Extended Bose–Hubbard model on the honeycomb bilayer at filling 1

Each site of the infinite honeycomb bilayer (one layer directly above the other) holds any number of bosons, n = b†b. A site has 3 in-plane bonds and 1 interlayer bond.
H = −Σ_in-plane K_ij − Σ_interlayer K_ij + Σ_in-plane n_i n_j + Σ_interlayer n_i n_j + Σ u_i, with K_ij = b_i†b_j + h.c. and u = 5n(n − 1).
Bound e, the lowest energy per site at mean density ⟨n⟩ = 1.

Bounds and percentage ranges are rounded outwards (lower ends down, upper ends up). Gaps and other percentages come from the printed numbers.

Anderson's bound writes H as a sum of overlapping cluster Hamiltonians h, each at least its lowest level. A chemical potential handles the density: replacing u by v = u − 2.5n shifts e by −2.5. Each h conserves N = Σ n, so small N can be diagonalized (levels at or near the minimum are rounded down, to certified floors). For the tail of large N, h is bounded by a sum of one-site floors, since ±K_ij ≤ n_i + n_j, and n_i n_j ≥ 0.
An in-plane bond has h = −K₁₂ + n₁n₂ + ¼(v₁ + v₂). On |1, 1⟩, |2, 0⟩ (symmetrized) it is [−1/4, −2; −2, 5/4]. For N = 0…3 the lowest levels are 0, −1.625, −1.6361, 0.084. For whole n the floor is 1.25n² − 2.875n ≥ n − 2.75 on each end, so h ≥ N − 5.5, which is at least −1.5 from N = 4 on.
An interlayer bond has the same h as an in-plane bond.
So e ≥ 2.5 + 3/2 × (−1.6361) + 1/2 × (−1.6361) ≥ −0.773.

For the star of bonds around a site, let h be 0.64u − 3.86n at the centre, plus the mean of 0.27u − 1.56n − 1.5K + 1.5n n_centre over its 3 in-plane neighbours, plus 0.09u − 0.52n − 0.5K + 0.5n n_centre for its interlayer neighbour. For N = 0…8 the lowest levels are 0, −4.137, −4.925, −5.382, −5.612, −5.624, −5.371, −4.871, −4.147, and none is below −3.199 from there to N = 14. For whole n the floor is 3.2n² − 9.06n ≥ 1.7n − 8.72 on the centre, 0.45n² − 1.47n ≥ 1.7n − 5.48 on each of 3 tips and 0.45n² − 1.47n ≥ 1.7n − 5.48 on one tip, so h ≥ 1.7N − 30.64, which is at least −5.14 from N = 15 on. The stars add up to H with u replaced by u − 5.94n, so e ≥ 5.94 − 5.624 ≥ 0.316.

Trial states bound e from above. The best Gutzwiller product of one-site states that was found has probabilities P(0), P(1), … ≈ 0.169, 0.670, 0.154, 0.007, <0.001, … with |⟨b⟩| = 0.85. From its unrounded amplitudes, on-site energy 1.761, neighbours' interaction 2 and hopping −2.888 give e ≤ 0.873. Products of clusters of 2 sites, holding all the interlayer bonds, give 0.820. Those of 4 sites, holding 1/3 of the in-plane bonds and all the interlayer bonds, give 0.762.

In the table, a cluster's bonds first have equal weights within a class, each with its share of its ends. Then each u, n, K_ij and n_i n_j gets its own weight. The chemical potential is optimized for every entry. Sectors up to the listed N are certified one by one, on symmetric states, which hold the lowest level by Perron–Frobenius. A double star is a bond and every bond that touches it. 'With all neighbours' adds every adjacent site, and all bonds among them. An asterisk means that the tail's floor is reached, so a higher N could do better. Gaps from the reweighted bounds to 0.762 are relative to T = 2.93, the size of the hopping energy in the cluster product.
clusters | sites | N ≤ | states in the largest sector | e ≥ (equal) | e ≥ (reweighted) | gap | seconds
bonds | 2, 2 | 24 | 13 | −0.773 | −0.773 | 52% | 0.2
4-rings | 4 | 8 | 45 | −0.094 | −0.094 | 29% | 0.05
stars | 5 | 16 | 1089 | 0.276 | 0.316 | 15% | 1
two 4-rings on one bond | 6 | 18 | 8536 | 0.227 | 0.289 | 16% | 2
double stars | 8, 8 | 19 | 108966 | 0.280* | 0.358* | 14% | 51
bonds with all neighbours | 8, 8 | 19 | 108966 | 0.274* | 0.399* | 12% | 66

For the bonds with all neighbours, leaving the weights of n, of u or of the bonds unoptimized gives 0.375, 0.387 or 0.353. With all weights free, also making equivalent sites agree on every P(n) up to n = 4 gives 0.433. Thus 0.433 ≤ e ≤ 0.762, and the Gutzwiller bound is too high by 3.7% to 16% of T.

With the hopping scaled by s, using reweighted stars:
s | e ≥ | Gutzwiller e ≤ | its largest |⟨b⟩|
1/4 | 1.927 | 2.000 | 0
1/2 | 1.627 | 1.967 | 0.47
3/4 | 1.057 | 1.533 | 0.76
5/4 | −0.511 | 0.111 | 0.89
3/2 | −1.385 | −0.709 | 0.92
2 | −3.209 | −2.450 | 0.95
As e is concave in s, the true hopping energy at s = 1 is at least (−3.209 − 0.762)/1 = −3.971 and at most (0.762 − 1.627)/0.5 = −1.73.